Three-index inequalities that P, Q and G leave violated

Example 1: dichlorocarbene, in 6-31G

Dichlorocarbene (CCl₂, SMILES Cl[C]Cl, with its heavy atoms numbered from the left). Its nuclei are fixed at these points, in Å:
Cl1 0 −1.394 0.139
C 0 0 −0.786
Cl3 0 1.394 0.139
We keep 18 electrons in 24 localized RHF/6-31G orbitals, and freeze 22 core electrons. Filled in Hartree–Fock: 1 = s(Cl1), 2 = px(Cl1), 3 = p(Cl1), 4 = σ(Cl1–C), 5 = sp(C), 6 = σ(C–Cl3), 7 = s(Cl3), 8 = px(Cl3), 9 = p(Cl3). Empty: 10 = σ*(Cl1–C), 11 = px(C), 12 = σ*(C–Cl3). Outer (empty, and beyond the valence shells): 13–16 = s, px, py, pz on Cl1; 17–20 = s, px, py, pz on C; 21–24 = s, px, py, pz on Cl3.

H is the Hamiltonian in these orbitals, defined by its integrals rounded to doubles, and E₀ is its lowest singlet energy, in this finite basis and not the continuum. Energies are in millihartree, measured from the Hartree–Fock energy, rounded to −956.61903 hartree. Hartree–Fock means the solution that our iterations reach, which need not be the lowest. Bounds are proved, rounding errors included, and other numbers are only computed. The bounds are rounded outwards, and the windows between them come from the printed numbers. A solve can stop short of its optimum, usually by under 0.1 millihartree, so two solves of the same program can differ slightly.

A lower bound L comes from a semidefinite program that writes H − L as a sum of squares, plus terms that vanish at this electron number and spin. The P, Q and G conditions supply the squares O†O in which O is a sum of terms a_p a_q (P), of terms a†_p a†_q (Q), or of terms a†_p a_q and a constant (G). The T2′ condition supplies (C + u)†(C + u) + (C + v)(C + v)†, whose three-body parts cancel. Here C is a sum of cubic terms a†_p a_q a_r, and u and v are sums of single annihilators. The T1 condition supplies C†C + CC† with C a sum of terms a_p a_q a_r. For a singlet, T1 and T2′ each split by the spin of C, into a doublet and a quartet part. The quartet part of T2′ has no u or v, so it is plain T2. The dual program minimizes the energy over one- and two-electron density matrices that give the vanishing terms a zero mean and no allowed square a negative one. No real state need have these relaxed density matrices. A square's mean is a quadratic form in its coefficients, so each condition says that this form's matrix has no negative eigenvalue. To write it, we normal-order the terms with respect to Hartree–Fock, and count distinct products of spin-orbital operators as orthonormal.

An upper bound comes from a trial state, for which we try two or more choices of orbitals and starting point, suggested by a rough solve with the whole T2′ doublet, and keep the most promising. Apart from the bound, we compute the state's second-order perturbation correction, from a random sample of its terms if there are too many to sum.

A selected-CI trial state of about 1 million determinants in localized orbitals gives E₀ ≤ −189.5, and second-order perturbation theory would lower its energy by 1.2. P, Q and G give E₀ ≥ −258.9, so the window between the bounds is 69.4 wide.

We show by hand that no state has the relaxed density matrices of P, Q and G. Any C that is cubic in creators and annihilators has {C†, C} = C†C + CC† ≥ 0, and this anticommutator is at most a two-electron operator. To find short C that violate it, we take the terms that weigh most in the lowest eigenvectors of the T1 and T2 matrices, up to 900 for each spin and symmetry, and run a beam search over sums of up to four of them. Here are a few, picked for both violation and variety, with their coefficients rounded to integers. Spin orbitals are written as an orbital's number and a spin, n is a†a, and means are in thousandths. Everything is real, so ⟨{B†, A}⟩ = ⟨{A†, B}⟩.

Inequality 1 is of type T1, on 2 = px(Cl1), 11 = px(C) and 14 = outer px(Cl1).
Let C = a14↑ a11↑ a2↑.
{C†, C} = 1 − n2↑ − n11↑ − n14↑ + n2↑ n11↑ + n2↑ n14↑ + n11↑ n14↑
operator | trial state | relaxed
n2↑ | 983.6 | 975.4
n11↑ | 47.6 | 93.8
n14↑ | 4.2 | 6.9
n2↑ n11↑ | 36.2 | 71.6
n2↑ n14↑ | 0.6 | 0.3
n11↑ n14↑ | 0.2 | 0.9
At the relaxed density matrices:
⟨{C†, C}⟩ = 1000 − 975.4 − 93.8 − 6.9 + 71.6 + 0.3 + 0.9 = −3.3
That is negative, where the trial state gives 1.6. Imposing T1 on this triple of orbitals, with every choice of spins, raises the lower bound by 0.09.

Inequality 2 is of type T1, on 8 = px(Cl3), 11 = px(C), 18 = outer px(C) and 22 = outer px(Cl3).
Let A = a22↑ a11↑ a8↑ and B = a18↑ a11↑ a8↑.
{A†, A} = 1 − n8↑ − n11↑ − n22↑ + n8↑ n11↑ + n8↑ n22↑ + n11↑ n22↑
{B†, B} = 1 − n8↑ − n11↑ − n18↑ + n8↑ n11↑ + n8↑ n18↑ + n11↑ n18↑
{A†, B} = −a†22↑ a18↑ + n8↑ a†22↑ a18↑ + n11↑ a†22↑ a18↑
operator | trial state | relaxed
n8↑ | 983.6 | 975.4
n11↑ | 47.6 | 93.8
n22↑ | 4.2 | 6.9
n8↑ n11↑ | 36.2 | 71.6
n8↑ n22↑ | 0.6 | 0.3
n11↑ n22↑ | 0.2 | 0.9
a†22↑ a18↑ | 0.8 | 1.0
n8↑ a†22↑ a18↑ | 0.1 | −0.1
n11↑ a†22↑ a18↑ | 0.0 | 0.1
n18↑ | 1.2 | 2.9
n8↑ n18↑ | 0.7 | 0.6
n11↑ n18↑ | 0.0 | 0.3
At the relaxed density matrices:
⟨{A†, A}⟩ = 1000 − 975.4 − 93.8 − 6.9 + 71.6 + 0.3 + 0.9 = −3.3
⟨{B†, B}⟩ = 1000 − 975.4 − 93.8 − 2.9 + 71.6 + 0.6 + 0.3 = 0.4
⟨{A†, B}⟩ = −1.0 − 0.1 + 0.1 = −1.0
Take C = 2A + B. Then ⟨{C†, C}⟩ = −4·3.3 + 0.4 − 4·1.0 = −16.8.
That is negative, where the trial state gives 8.1. Imposing T1 on these triples of orbitals, with every choice of spins, raises the lower bound by 0.12.

Inequality 3 is of type T1, on 8 = px(Cl3), 11 = px(C) and 22 = outer px(Cl3).
Let A = a22↑ a11↑ a8↓ and B = a22↑ a8↑ a11↓.
{A†, A} = 1 − n11↑ − n22↑ − n8↓ + n11↑ n22↑ + n8↓ n11↑ + n8↓ n22↑
{B†, B} = 1 − n8↑ − n22↑ − n11↓ + n8↑ n22↑ + n8↑ n11↓ + n11↓ n22↑
{A†, B} = a†11↑ a†8↓ a11↓ a8↑
operator | trial state | relaxed
n11↑ | 47.62 | 93.83
n22↑ | 4.20 | 6.90
n8↓ | 983.59 | 975.45
n11↑ n22↑ | 0.17 | 0.93
n8↓ n11↑ | 44.13 | 84.36
n8↓ n22↑ | 2.59 | 2.47
a†11↑ a†8↓ a11↓ a8↑ | 7.97 | 12.73
n8↑ | 983.59 | 975.45
n11↓ | 47.62 | 93.83
n8↑ n22↑ | 0.55 | 0.35
n8↑ n11↓ | 44.13 | 84.36
n11↓ n22↑ | 0.66 | 3.71
At the relaxed density matrices:
⟨{A†, A}⟩ = 1000 − 93.83 − 6.90 − 975.45 + 0.93 + 84.36 + 2.47 = 11.58
⟨{B†, B}⟩ = 1000 − 975.45 − 6.90 − 93.83 + 0.35 + 84.36 + 3.71 = 12.24
⟨{A†, B}⟩ = 12.73
Take C = A − B. Then ⟨{C†, C}⟩ = 11.58 + 12.24 − 2·12.73 = −1.64.
That is negative, where the trial state gives 5.47. Imposing T1 on these triples of orbitals, with every choice of spins, raises the lower bound by 0.09.

Inequality 4 is of type T2, on 2 = px(Cl1), 5 = sp(C), 11 = px(C) and 14 = outer px(Cl1).
Let A = a†2↓ a11↑ a2↑, B = a†14↓ a14↑ a11↑ and D = a†5↓ a11↑ a5↑.
{A†, A} = n2↓ + n2↑ n11↑ − n2↑ n2↓ − n2↓ n11↑
{B†, B} = n14↓ + n11↑ n14↑ − n11↑ n14↓ − n14↑ n14↓
{D†, D} = n5↓ + n5↑ n11↑ − n5↑ n5↓ − n5↓ n11↑
{A†, B} = a†2↑ a†14↓ a2↓ a14↑
{A†, D} = −a†2↑ a†5↓ a2↓ a5↑
{B†, D} = a†14↑ a†5↓ a14↓ a5↑
operator | trial state | relaxed
n2↓ | 983.59 | 975.45
n2↑ n11↑ | 36.16 | 71.63
n2↑ n2↓ | 971.91 | 960.71
n2↓ n11↑ | 44.13 | 84.36
a†2↑ a†14↓ a2↓ a14↑ | 2.04 | 2.12
a†2↑ a†5↓ a2↓ a5↑ | 0.18 | 4.98
n14↓ | 4.20 | 6.90
n11↑ n14↑ | 0.17 | 0.93
n11↑ n14↓ | 0.66 | 3.71
n14↑ n14↓ | 1.15 | 2.68
a†14↑ a†5↓ a14↓ a5↑ | −0.01 | 1.46
n5↓ | 962.22 | 922.63
n5↑ n11↑ | 23.51 | 43.43
n5↑ n5↓ | 953.03 | 889.75
n5↓ n11↑ | 23.70 | 38.78
At the relaxed density matrices:
⟨{A†, A}⟩ = 975.45 + 71.63 − 960.71 − 84.36 = 2.01
⟨{B†, B}⟩ = 6.90 + 0.93 − 3.71 − 2.68 = 1.44
⟨{D†, D}⟩ = 922.63 + 43.43 − 889.75 − 38.78 = 37.53
⟨{A†, B}⟩ = 2.12
⟨{A†, D}⟩ = −4.98
⟨{B†, D}⟩ = 1.46
Take C = 4A − 4B + D. Then ⟨{C†, C}⟩ = 16·2.01 + 16·1.44 + 37.53 − 32·2.12 − 8·4.98 − 8·1.46 = −26.63.
That is negative, where the trial state gives 42.68. Imposing T2′ on these triples of orbitals, with every choice of spins and any u and v, raises the lower bound by 0.02.

Inequality 5 is of type T1, on 2 = px(Cl1), 11 = px(C), 14 = outer px(Cl1) and 18 = outer px(C).
Let A = a14↑ a11↑ a2↓, B = a14↑ a2↑ a11↓, D = a11↑ a2↑ a14↓ and F = a11↑ a2↑ a18↓.
{A†, A} = 1 − n11↑ − n14↑ − n2↓ + n11↑ n14↑ + n2↓ n11↑ + n2↓ n14↑
{B†, B} = 1 − n2↑ − n14↑ − n11↓ + n2↑ n14↑ + n2↑ n11↓ + n11↓ n14↑
{D†, D} = 1 − n2↑ − n11↑ − n14↓ + n2↑ n11↑ + n2↑ n14↓ + n11↑ n14↓
{F†, F} = 1 − n2↑ − n11↑ − n18↓ + n2↑ n11↑ + n2↑ n18↓ + n11↑ n18↓
{A†, B} = a†11↑ a†2↓ a11↓ a2↑
{A†, D} = −a†14↑ a†2↓ a14↓ a2↑
{A†, F} = −a†14↑ a†2↓ a18↓ a2↑
{B†, D} = a†14↑ a†11↓ a14↓ a11↑
{B†, F} = a†14↑ a†11↓ a18↓ a11↑
{D†, F} = −a†14↓ a18↓ + n2↑ a†14↓ a18↓ + n11↑ a†14↓ a18↓
operator | trial state | relaxed
n11↑ | 47.6 | 93.8
n14↑ | 4.2 | 6.9
n2↓ | 983.6 | 975.4
n11↑ n14↑ | 0.2 | 0.9
n2↓ n11↑ | 44.1 | 84.4
n2↓ n14↑ | 2.6 | 2.5
a†11↑ a†2↓ a11↓ a2↑ | 8.0 | 12.7
a†14↑ a†2↓ a14↓ a2↑ | 2.0 | 2.1
a†14↑ a†2↓ a18↓ a2↑ | 0.4 | 0.4
n2↑ | 983.6 | 975.4
n11↓ | 47.6 | 93.8
n2↑ n14↑ | 0.6 | 0.3
n2↑ n11↓ | 44.1 | 84.4
n11↓ n14↑ | 0.7 | 3.7
a†14↑ a†11↓ a14↓ a11↑ | 0.5 | 2.8
a†14↑ a†11↓ a18↓ a11↑ | 0.2 | 0.4
n14↓ | 4.2 | 6.9
n2↑ n11↑ | 36.2 | 71.6
n2↑ n14↓ | 2.6 | 2.5
n11↑ n14↓ | 0.7 | 3.7
a†14↓ a18↓ | 0.8 | 1.0
n2↑ a†14↓ a18↓ | 0.5 | 0.3
n11↑ a†14↓ a18↓ | 0.2 | 0.5
n18↓ | 1.2 | 2.9
n2↑ n18↓ | 1.0 | 1.1
n11↑ n18↓ | 0.4 | 1.3
At the relaxed density matrices:
⟨{A†, A}⟩ = 1000 − 93.8 − 6.9 − 975.4 + 0.9 + 84.4 + 2.5 = 11.7
⟨{B†, B}⟩ = 1000 − 975.4 − 6.9 − 93.8 + 0.3 + 84.4 + 3.7 = 12.3
⟨{D†, D}⟩ = 1000 − 975.4 − 93.8 − 6.9 + 71.6 + 2.5 + 3.7 = 1.7
⟨{F†, F}⟩ = 1000 − 975.4 − 93.8 − 2.9 + 71.6 + 1.1 + 1.3 = 1.9
⟨{A†, B}⟩ = 12.7
⟨{A†, D}⟩ = −2.1
⟨{A†, F}⟩ = −0.4
⟨{B†, D}⟩ = 2.8
⟨{B†, F}⟩ = 0.4
⟨{D†, F}⟩ = −1.0 + 0.3 + 0.5 = −0.2
Take C = 3A − 3B + 3D + F. Then ⟨{C†, C}⟩ = 9·11.7 + 9·12.3 + 9·1.7 + 1.9 − 18·12.7 − 18·2.1 − 6·0.4 − 18·2.8 − 6·0.4 − 6·0.2 = −89.6.
That is negative, where the trial state gives 42.4. Imposing T1 on these triples of orbitals, with every choice of spins, raises the lower bound by 0.12.

Now we try longer operators. For each condition below we find the lowest eigenvector of its whole matrix at the relaxed density matrices of P, Q and G. We rank its cubic terms by their squared coefficient times their diagonal element's height above that eigenvalue. We take the highest, with every choice of spins on the same orbitals, and impose the condition on those alone, with any u and v for T2′. The eigenvalues are those of that smaller matrix, in thousandths. A negative eigenvalue is a violation, and any above −0.05 is shown as 0.

T2′ doublet:
cubic terms | lowest eigenvalue | fifth | E₀ ≥ | gain
14 | −0.3 | 0 | −258.9 | 0.0
46 | −10.8 | 0 | −258.0 | 0.9
165 | −22.2 | −2.3 | −253.6 | 5.3
485 | −30.4 | −7.0 | −247.4 | 11.5
1444 | −35.9 | −13.9 | −231.5 | 27.4
4043 | −37.9 | −19.7 | −211.1 | 47.8
13824 (all) | −38.2 | −28.0 | −193.2 | 65.7

Example 2: the molecule C₂H₄ClN₃ (SMILES NC1=NC1(N)Cl) with its N1–H7 and N1–H8 bonds stretched to 1.15 Å, in the valence orbitals of 6-31G

The definitions and methods carry over from above, with every symbol now referring to this example.

The molecule C₂H₄ClN₃ (SMILES NC1=NC1(N)Cl, with its heavy atoms numbered from the left), with its N1–H7 and N1–H8 bonds stretched from 1.01 to 1.15 Å. Its nuclei are fixed at these points, in Å:
N1 0.505 −0.521 −2.201
C2 −0.139 −0.032 −1.165
N3 −1.262 0.344 −0.672
C4 −0.093 0.439 0.189
N5 0.431 1.67 0.58
Cl 0.052 −0.883 1.47
H7 1.626 −0.767 −2.131
H8 −0.082 −0.832 −3.14
H9 1.387 1.6 0.907
H10 −0.139 2.12 1.287
We keep 34 electrons in 28 localized RHF/6-31G valence orbitals, freeze 20 core electrons and leave out everything beyond the span of the intrinsic atomic orbitals (built on a minimal ANO-RCC basis). Filled in Hartree–Fock: 1 = p(N1), 2 = σ(N1–C2), 3 = σ(N1–H7), 4 = σ(N1–H8), 5 = σ(C2–N3), 6 = π(C2–N3), 7 = σ(C2–C4), 8 = sp(N3), 9 = σ(N3–C4), 10 = σ(C4–N5), 11 = σ(C4–Cl), 12 = sp(N5), 13 = σ(N5–H9), 14 = σ(N5–H10), 15 = s(Cl), 16 = p(Cl), 17 = p′(Cl). Empty: 18 = σ*(N1–C2), 19 = σ*(N1–H7), 20 = σ*(N1–H8), 21 = σ*(C2–N3), 22 = π*(C2–N3), 23 = σ*(C2–C4), 24 = σ*(N3–C4), 25 = σ*(C4–N5), 26 = σ*(C4–Cl), 27 = σ*(N5–H9), 28 = σ*(N5–H10).

Energies are in millihartree, measured from the Hartree–Fock energy, rounded to −700.63450 hartree.

A selected-CI trial state of about 2 million determinants in localized orbitals gives E₀ ≤ −338.8, and second-order perturbation theory would lower its energy by 2.1. P, Q and G give E₀ ≥ −464.2, so the window between the bounds is 125.4 wide.

Inequality 1 is of type T1, on 12 = sp(N5), 13 = σ(N5–H9) and 27 = σ*(N5–H9).
Let C = a27↑ a13↑ a12↑.
{C†, C} = 1 − n12↑ − n13↑ − n27↑ + n12↑ n13↑ + n12↑ n27↑ + n13↑ n27↑
operator | trial state | relaxed
n12↑ | 995.64 | 986.45
n13↑ | 989.03 | 985.54
n27↑ | 11.34 | 15.95
n12↑ n13↑ | 984.82 | 975.95
n12↑ n27↑ | 10.76 | 9.69
n13↑ n27↑ | 1.48 | 1.94
At the relaxed density matrices:
⟨{C†, C}⟩ = 1000 − 986.45 − 985.54 − 15.95 + 975.95 + 9.69 + 1.94 = −0.36
That is negative, where the trial state gives 1.05. Imposing T1 on this triple of orbitals, with every choice of spins, raises the lower bound by less than 0.01.

Inequality 2 is of type T1, on 12 = sp(N5), 14 = σ(N5–H10) and 28 = σ*(N5–H10).
Let C = a28↑ a14↑ a12↑.
{C†, C} = 1 − n12↑ − n14↑ − n28↑ + n12↑ n14↑ + n12↑ n28↑ + n14↑ n28↑
operator | trial state | relaxed
n12↑ | 995.64 | 986.45
n14↑ | 989.09 | 985.54
n28↑ | 11.27 | 16.02
n12↑ n14↑ | 984.88 | 976.03
n12↑ n28↑ | 10.69 | 9.72
n14↑ n28↑ | 1.47 | 2.01
At the relaxed density matrices:
⟨{C†, C}⟩ = 1000 − 986.45 − 985.54 − 16.02 + 976.03 + 9.72 + 2.01 = −0.25
That is negative, where the trial state gives 1.04. Imposing T1 on this triple of orbitals, with every choice of spins, raises the lower bound by less than 0.01.

Inequality 3 is of type T2, on 1 = p(N1), 3 = σ(N1–H7), 19 = σ*(N1–H7) and 22 = π*(C2–N3).
Let A = a†1↓ a22↑ a1↑ and B = a†3↓ a19↑ a1↑.
{A†, A} = n1↓ + n1↑ n22↑ − n1↑ n1↓ − n1↓ n22↑
{B†, B} = n3↓ + n1↑ n19↑ − n1↑ n3↓ − n3↓ n19↑
{A†, B} = −a†22↑ a†3↓ a1↓ a19↑
operator | trial state | relaxed
n1↓ | 989.45 | 974.92
n1↑ n22↑ | 29.03 | 35.42
n1↑ n1↓ | 982.73 | 964.52
n1↓ n22↑ | 33.75 | 45.38
a†22↑ a†3↓ a1↓ a19↑ | 2.13 | 6.54
n3↓ | 984.66 | 980.25
n1↑ n19↑ | 14.97 | 15.95
n1↑ n3↓ | 975.02 | 960.88
n3↓ n19↑ | 3.72 | 7.31
At the relaxed density matrices:
⟨{A†, A}⟩ = 974.92 + 35.42 − 964.52 − 45.38 = 0.44
⟨{B†, B}⟩ = 980.25 + 15.95 − 960.88 − 7.31 = 28.01
⟨{A†, B}⟩ = −6.54
Take C = 4A + B. Then ⟨{C†, C}⟩ = 16·0.44 + 28.01 − 8·6.54 = −17.27.
That is negative, where the trial state gives 35.85. Imposing T2′ on these triples of orbitals, with every choice of spins and any u and v, raises the lower bound by 0.01.

Inequality 4 is of type T1, on 6 = π(C2–N3), 7 = σ(C2–C4), 9 = σ(N3–C4), 22 = π*(C2–N3) and 23 = σ*(C2–C4).
Let A = a23↑ a7↑ a22↓, B = a23↑ a6↑ a23↓ and D = a23↑ a9↑ a22↓.
{A†, A} = 1 − n7↑ − n23↑ − n22↓ + n7↑ n23↑ + n7↑ n22↓ + n22↓ n23↑
{B†, B} = 1 − n6↑ − n23↑ − n23↓ + n6↑ n23↑ + n6↑ n23↓ + n23↑ n23↓
{D†, D} = 1 − n9↑ − n23↑ − n22↓ + n9↑ n23↑ + n9↑ n22↓ + n22↓ n23↑
{A†, B} = a†7↑ a†22↓ a23↓ a6↑
{A†, D} = −a†7↑ a9↑ + n23↑ a†7↑ a9↑ + n22↓ a†7↑ a9↑
{B†, D} = a†6↑ a†23↓ a22↓ a9↑
operator | trial state | relaxed
n7↑ | 984.27 | 975.67
n23↑ | 15.73 | 24.21
n22↓ | 37.73 | 58.83
n7↑ n23↑ | 3.66 | 3.42
n7↑ n22↓ | 35.90 | 45.71
n22↓ n23↑ | 1.94 | 9.87
a†7↑ a†22↓ a23↓ a6↑ | −2.79 | −6.86
a†7↑ a9↑ | 3.78 | 6.75
n23↑ a†7↑ a9↑ | 1.21 | 1.91
n22↓ a†7↑ a9↑ | 0.19 | 1.89
n6↑ | 969.48 | 959.36
n23↓ | 15.73 | 24.21
n6↑ n23↑ | 14.43 | 17.50
n6↑ n23↓ | 14.01 | 16.22
n23↑ n23↓ | 7.32 | 15.15
a†6↑ a†23↓ a22↓ a9↑ | 0.17 | −0.29
n9↑ | 980.90 | 973.26
n9↑ n23↑ | 14.53 | 16.61
n9↑ n22↓ | 35.39 | 47.69
At the relaxed density matrices:
⟨{A†, A}⟩ = 1000 − 975.67 − 24.21 − 58.83 + 3.42 + 45.71 + 9.87 = 0.29
⟨{B†, B}⟩ = 1000 − 959.36 − 24.21 − 24.21 + 17.50 + 16.22 + 15.15 = 41.09
⟨{D†, D}⟩ = 1000 − 973.26 − 24.21 − 58.83 + 16.61 + 47.69 + 9.87 = 17.87
⟨{A†, B}⟩ = −6.86
⟨{A†, D}⟩ = −6.75 + 1.91 + 1.89 = −2.95
⟨{B†, D}⟩ = −0.29
Take C = 5A + B + D. Then ⟨{C†, C}⟩ = 25·0.29 + 41.09 + 17.87 − 10·6.86 − 10·2.95 − 2·0.29 = −32.47.
That is negative, where the trial state gives 95.21. Imposing T1 on these triples of orbitals, with every choice of spins, raises the lower bound by 0.02.

Now we try longer operators.

T1 doublet:
cubic terms | lowest eigenvalue | fifth | E₀ ≥ | gain
16 | −1.5 | 0 | −464.2 | 0.0
42 | −4.5 | 0 | −464.0 | 0.2
149 | −9.3 | −2.6 | −463.5 | 0.7
430 | −12.7 | −6.8 | −461.0 | 3.2
1408 | −15.0 | −11.0 | −451.8 | 12.4
4043 | −15.9 | −13.2 | −431.6 | 32.6
7308 (all) | −16.0 | −13.9 | −416.7 | 47.5

T2 quartet:
cubic terms | lowest eigenvalue | fifth | E₀ ≥ | gain
10 | −1.4 | 0 | −464.1 | 0.1
30 | −2.5 | 0 | −464.0 | 0.2
100 | −5.6 | −0.5 | −463.4 | 0.8
300 | −8.2 | −3.6 | −461.7 | 2.5
1000 | −10.7 | −7.1 | −454.9 | 9.3
3000 | −12.4 | −9.3 | −439.2 | 25.0
10584 (all) | −12.9 | −12.1 | −413.8 | 50.4

T2′ doublet:
cubic terms | lowest eigenvalue | fifth | E₀ ≥ | gain
15 | 0 | 0 | −464.2 | 0.0
48 | −4.4 | 0 | −463.9 | 0.3
160 | −19.4 | −1.4 | −461.0 | 3.2
477 | −31.9 | −10.9 | −448.6 | 15.6
1568 | −44.2 | −25.6 | −417.4 | 46.8
4527 | −51.4 | −35.1 | −385.6 | 78.6
21952 (all) | −55.3 | −50.7 | −345.9 | 118.3